Vibrational levels v = 0 to 4 of ⁹Be³⁴S

The ¹Σ⁺ state of ⁹Be³⁴S, not rotating, is modelled in cm⁻¹ on the whole line by

H = −6.059 d²/dx² + V, V = 37420y² + 1000y³ + 700y⁴ − 800y⁵, y = 1 − e⁻ˣ < 1.

Here x = 1.6(r − 1.769) for a bond length r in Å, and the reduced mass 7.1225 u gives the kinetic coefficient K = 6.059. V was fitted to CCSD(T)/def2-TZVPP energies from 1.51 to 2.14 Å (rms error 4 cm⁻¹ about its unrounded minimum) and made to keep a single well outside that range; the rounded numbers define H.

Enclose the eigenvalues E₀ < … < E₄. Could a single Morse curve have these 5 levels? All claims are about this model, not about experiment.

Bounds, including derived ones and any figure marked "at least", are rounded outwards (lower ones down, upper ones up). Unless stated otherwise, widths and differences come from the printed numbers.

A lower bound on E₄ from a trial function needs one on E₅ first. The Morse curve M = 37400(y + 0.0012)² − 10 lies under V, since V − M ≈ 9.946 − 89.76y + 20y² + 1000y³ + 700y⁴ − 800y⁵ is never negative for y ≤ 1 (Sturm's theorem). Its levels, 953.2068(v + ½) − 6.059(v + ½)² − 10, are lower bounds by the min–max principle: E₀ ≥ 465.0, E₁ ≥ 1406.1, E₂ ≥ 2335.1, E₃ ≥ 3252.0, E₄ ≥ 4156.7 and E₅ ≥ 5049.3.

As trial functions take φ_v = exp(−(78.27 − v)x − 78.7e⁻ˣ) L_v^(156.54 − 2v)(157.4e⁻ˣ), with L a Laguerre polynomial. They are the eigenfunctions of a Morse curve close to 37528(y + 0.000889)², and their mean energies ε and variances σ² are rational. Kato's inequalities, ε − σ²/(β − ε) ≤ E_v ≤ ε + σ²/(ε − α) for E_(v−1) ≤ α < ε < β ≤ E_(v+1), pass each level's best bound so far to its neighbour. Going down, the first step is 4170.4960 − 49.73/(5049.3 − 4170.4960) for E₄. Going up from E₀ ≤ 474.785, the first step is 1415.7627 + 33.36/940.9777 for E₁.

v | ε | σ² | lower | upper
0 | 474.7847 | 16.82 | 474.766 | 474.785
1 | 1415.7627 | 33.36 | 1415.726 | 1415.799
2 | 2345.3959 | 28.92 | 2345.364 | 2345.428
3 | 3263.6512 | 27.49 | 3263.620 | 3263.682
4 | 4170.4960 | 49.73 | 4170.439 | 4170.551

Lehmann's method uses all functions at once: if (H − λ)(H − 5049.3) is negative on a j-dimensional space, at least j levels lie between λ and 5049.3, and as at most 5 lie below that, E_(5−j) > λ. Take exp(−(74.27 + k)x − 78.7e⁻ˣ) for k = 0, …, N − 1, which span φ₀ to φ₄ at N = 5. With Ritz values from above, the widths, in parts per million of the fundamental (941.0 cm⁻¹), are as follows. The first row is the table above, and the others are taken before rounding. Only the first row's time includes optimizing the exponents.

functions | E₀ | E₁ | E₂ | E₃ | E₄ | time
one each | 20 | 78 | 68 | 66 | 120 | 500 ms
N = 5 | 0.0017 | 0.25 | 4.8 | 13 | 54 | 6 ms
N = 9 | <0.001 | <0.001 | <0.001 | <0.001 | 0.087 | 10 ms
N = 13 | <0.001 | <0.001 | <0.001 | <0.001 | <0.001 | 10 ms

Combining the same 5 functions divides the width by 12000 for E₀, and by 2.2 for E₄. For v = 1 and 2, ε is provably below E_v (by up to 0.0048), so the mean alone would have been a false upper bound. The best of these enclosures for ⁹Be³⁴S, rounded outwards, are:

v | E_v | E_v − 2E_(v−1) + E_(v−2)
0 | [474.76803, 474.76804] | –
1 | [1415.76337, 1415.76338] | –
2 | [2345.40067, 2345.40068] | [−11.35806, −11.35802]
3 | [3263.64795, 3263.64796] | [−11.39004, −11.39000]
4 | [4170.47402, 4170.47403] | [−11.42123, −11.42119]

A Morse spectrum has equal second differences, so these levels are not one. Extrapolating it from the lowest three gives 6E₂ − 8E₁ + 3E₀ for v = 4. That lies in [4170.60107, 4170.60124], and is too high by at least 0.12 cm⁻¹.

Gaps and ratios use the printed bounds unless stated. Intermediate decimals and uncertified values are each rounded from full precision.